The anatomy of a DQG certificate for H₂PS with P–S at 4 Å, (11e, 9o)

The model geometry is Cs, with these bond lengths in Å: P–S 1.98; each P–H 1.43. Angles: H1–P–H2 100°, H1–P–S 110°. From there P–S is set to 4 Å, the pieces moving rigidly. H is the Coulomb Hamiltonian of 11 electrons in the 9 natural orbitals of a ²A′ CASSCF/def2-SVP solution, with 11 inner orbitals (9 a′, 2 a″) kept full. This finite model is defined by its integrals in double precision, and its lower bounds say nothing about the continuum.

Orbitals (Cs labels; main atomic weights):
1 (a″): S 3p
2 (a′): on P; P 3s 79%, H 1s 8%
3 (a′): σ(P–H); P 3p 62%, H 1s 37%
4 (a″): σ(P–H); H 1s 53%, P 3p 45%
5 (a′): σ(P–S); S 3p 51%, P 3p 49%
6 (a′): S 3p
7 (a′): σ*(P–S); P 3p 51%, S 3p 49%
8 (a″): σ*(P–H); P 3p 55%, H 1s 44%
9 (a′): σ*(P–H); H 1s 49%, P 3p 31%

The determinant Φ with occupations |222221000⟩ and unpaired spins up lies at −738.9826 hartree. E is H's lowest doublet eigenvalue, in millihartree (mEh) from there, and −E will be called the correlation energy. Which spin and symmetry blocks of the D, Q and G conditions carry the lower bound, and which squares hold its slack?

Energy bounds are rounded outwards (lower ones down, upper ones up). The gaps and percentages that follow come from the printed numbers, except the channels' shares in Φ and Ψ, which are rounded to add up to 100%.

⟨H⟩ is linear in the one- and two-electron density matrices (the moments), so its minimum under conditions that every state obeys is a lower bound, here certified in interval arithmetic. The minimizing moments are called the optimum. With annihilators a, occupations n = a†a and their total N, ⟨B†B⟩ ≥ 0 for any linear combination B of monomials aa (D), a†a† (Q) or a†a (G). The moments are averaged over the doublet (Φ's and Ψ's below, too), and obey the sum rules ⟨S²⟩ = 3/4 and ⟨X(N − 11)⟩ = 0 for X = 1 or a†a. So the 11 electrons form 35/2 singlet and 75/2 triplet pairs, and the 7 holes 15/2 and 27/2. The singlet operators are P(p,q) = (a_p↑a_q↓ + a_q↑a_p↓)/√2, P(p,p) = a_p↑a_p↓ and C(p,q) = (a†_p↑a_q↑ + a†_p↓a_q↓)/√2, and the triplets are represented by R(p,q) = a_p↑a_q↑ and M(p,q) = a†_p↑a_q↓. Each condition thus splits into a singlet and a triplet channel, which are matrices with a row for each operator.

Full CI (3,048 ²A′ functions) gives a state Ψ with the leading weights |222221000⟩ 0.449, |222201200⟩ 0.296, |222211100⟩ 0.223, |221121011⟩ 0.0048, |221101211⟩ 0.0032, |212211101⟩ 0.0027 and occupations 2.000, 1.993, 1.977, 1.972, 1.157, 1.000, 0.843, 0.031, 0.028. With such a weight, Φ may lie well above the Hartree–Fock determinant, which would make relative gaps look smaller. Another doublet lies only about 4.8 mEh higher, so an optimum may resemble a mixture of states more than Ψ. Ψ proves E ≤ −174.91 and is numerically exact, so a lower bound's gap to that is its own slack. DQG gives E ≥ −186.63 in 0.7 s, a gap of 11.72 mEh, or 6.7% of the correlation energy.

The multipliers found write H − L = Σ w B†B, with L the bound and w ≥ 0 in mEh, up to the sum rules and the spin average. So in Φ the squares add up to −L = 186.63 mEh. These are the largest, with the leading terms of each normalized B (all such details are uncertified).
block | terms of B that annihilate Φ | its other terms | w | ⟨B†B⟩ in Φ | product
G singlet A′ | −0.36 C(9,9) + 0.33 C(5,7) − 0.28 C(8,8) + … | 0.43 C(6,6) + 0.42 C(1,1) − 0.29 C(4,4) + 0.27 C(7,5) − 0.26 C(3,3) + … | 1150 | 0.072 | 82.8
Q singlet A′ | 0.73 P†(5,6) + … | 0.68 P†(6,7) + … | 45.6 | 0.23 | 10.5
Q singlet A′ | 0.64 P†(1,1) + 0.53 P†(6,6) + 0.40 P†(5,7) + … | 0.26 P†(7,7) + … | 132 | 0.068 | 8.98
G triplet A′ | 0.64 M(2,9) − 0.50 M(3,9) − 0.46 M(4,8) + … | 0.08 M(9,3) + 0.06 M(8,4) − 0.05 M(7,5) − 0.02 M(9,2) | 751 | 0.012 | 9.01
That is 60% of the sum.

In Ψ they add up to the gap, and the bound would be exact if every B annihilated Ψ. These are the largest there.
block | terms of B that annihilate Φ | its other terms | w | ⟨B†B⟩ in Ψ | product
G triplet A′ | 0.64 M(2,9) − 0.50 M(3,9) − 0.46 M(4,8) + … | 0.08 M(9,3) + 0.06 M(8,4) − 0.05 M(7,5) − 0.02 M(9,2) | 751 | 0.0014 | 1.05
G singlet A″ | 0.48 C(9,8) − 0.40 C(2,4) + 0.39 C(4,3) + … | −0.04 C(8,3) − 0.03 C(9,4) − 0.02 C(8,2) | 588 | 0.0014 | 0.823
G singlet A′ | 0.56 C(7,9) − 0.51 C(5,9) − 0.44 C(2,7) + … | −0.08 C(7,2) − 0.06 C(9,5) + 0.04 C(6,6) − 0.03 C(2,2) + 0.03 C(1,1) + … | 111 | 0.0072 | 0.799
Q singlet A′ | 0.71 P†(2,5) − 0.69 P†(2,7) + … | 0.11 P†(7,9) + … | 179 | 0.0038 | 0.680
That is 29% of the sum.

Each channel's share of those two sums, over all its squares before rounding, and the bound without it:
channel | rows | in Φ | in Ψ | E ≥ without it | factor on the gap
D singlet | 45 | 9% | 6% | −189.07 | ×1.21
D triplet | 36 | < 1% | < 1% | −186.63 | ×1.00
Q singlet | 45 | 24% | 17% | −243.5 | ×5.85
Q triplet | 36 | < 1% | 3% | −186.88 | ×1.02
G singlet | 81 | 59% | 41% | −972 | ×68.0
G triplet | 81 | 8% | 33% | −202.7 | ×2.37

Without the G singlet, the optimum violates G, for example on orbitals 1 [S 3p], 5 [σ(P–S)] and 7 [σ*(P–S)]. Take B₁ = n₁↑, B₂ = a†₇↑a₅↑ and B₃ = a†₅↓a₇↓.
rounded mean of | Ψ | optimum
B₁†B₁ = n₁↑ | 1.000 | 0.500
B₂†B₂ = n₅↑(1−n₇↑) = n₅↑ − n₅↑n₇↑ | 0.501 | 0.123
B₃†B₃ = (1−n₅↓)n₇↓ = n₇↓ − n₅↓n₇↓ | 0.344 | 0.104
B₁†B₂ = n₁↑a†₇↑a₅↑ | 0.000 | −0.240
B₁†B₃ = n₁↑a†₅↓a₇↓ | 0.000 | −0.250
B₂†B₃ = a†₅↑a₇↑a†₅↓a₇↓ = a†₅↑a†₅↓a₇↓a₇↑ | −0.375 | −0.157
For B = B₁ + B₂ + B₃, the last column gives ⟨B†B⟩ = 0.500 + 0.123 + 0.104 − 2×0.240 − 2×0.250 − 2×0.157 = −0.567, against 1.095 in Ψ.

Without the Q singlet, the optimum violates Q, for example on orbital 1 [S 3p]. For B = a†₁↑a†₁↓, B†B = (1−n₁↑)(1−n₁↓) = 1 − n₁↑ − n₁↓ + n₁↑n₁↓ has the rounded mean 0.000 in Ψ, but −0.119 in that optimum.

Without the G triplet, the optimum violates G, for example on orbital 8 [σ*(P–H)]. For B = a†₈↑a₈↓, B†B = (1−n₈↑)n₈↓ = n₈↓ − n₈↑n₈↓ has the mean 0.006 in Ψ, but −0.022 in that optimum.

Without the D singlet, the optimum violates D, for example on orbitals 5 [σ(P–S)], 7 [σ*(P–S)] and 8 [σ*(P–H)]. Take B₁ = a₅↓a₅↑, B₂ = a₇↓a₇↑ and B₃ = a₈↓a₈↑.
rounded mean of | Ψ | optimum
B₁†B₁ = n₅↑n₅↓ | 0.462 | 0.580
B₂†B₂ = n₇↑n₇↓ | 0.305 | 0.323
B₃†B₃ = n₈↑n₈↓ | 0.010 | 0.014
B₁†B₂ = a†₅↑a†₅↓a₇↓a₇↑ | −0.375 | −0.431
B₁†B₃ = a†₅↑a†₅↓a₈↓a₈↑ | 0.000 | −0.027
B₂†B₃ = a†₇↑a†₇↓a₈↓a₈↑ | 0.000 | −0.014
For B = 2B₁ + 3B₂ + 3B₃, the last column gives ⟨B†B⟩ = 4×0.580 + 9×0.323 + 9×0.014 − 12×0.431 − 12×0.027 − 18×0.014 = −0.395, against 0.183 in Ψ.

Dropping a single symmetry block of G gives these lower bounds, and factors on the gap.
symmetry | rows | singlet | triplet
A′ | 45 | −963 (×67.2) | −200.3 (×2.17)
A″ | 36 | −196.9 (×1.88) | −189.31 (×1.23)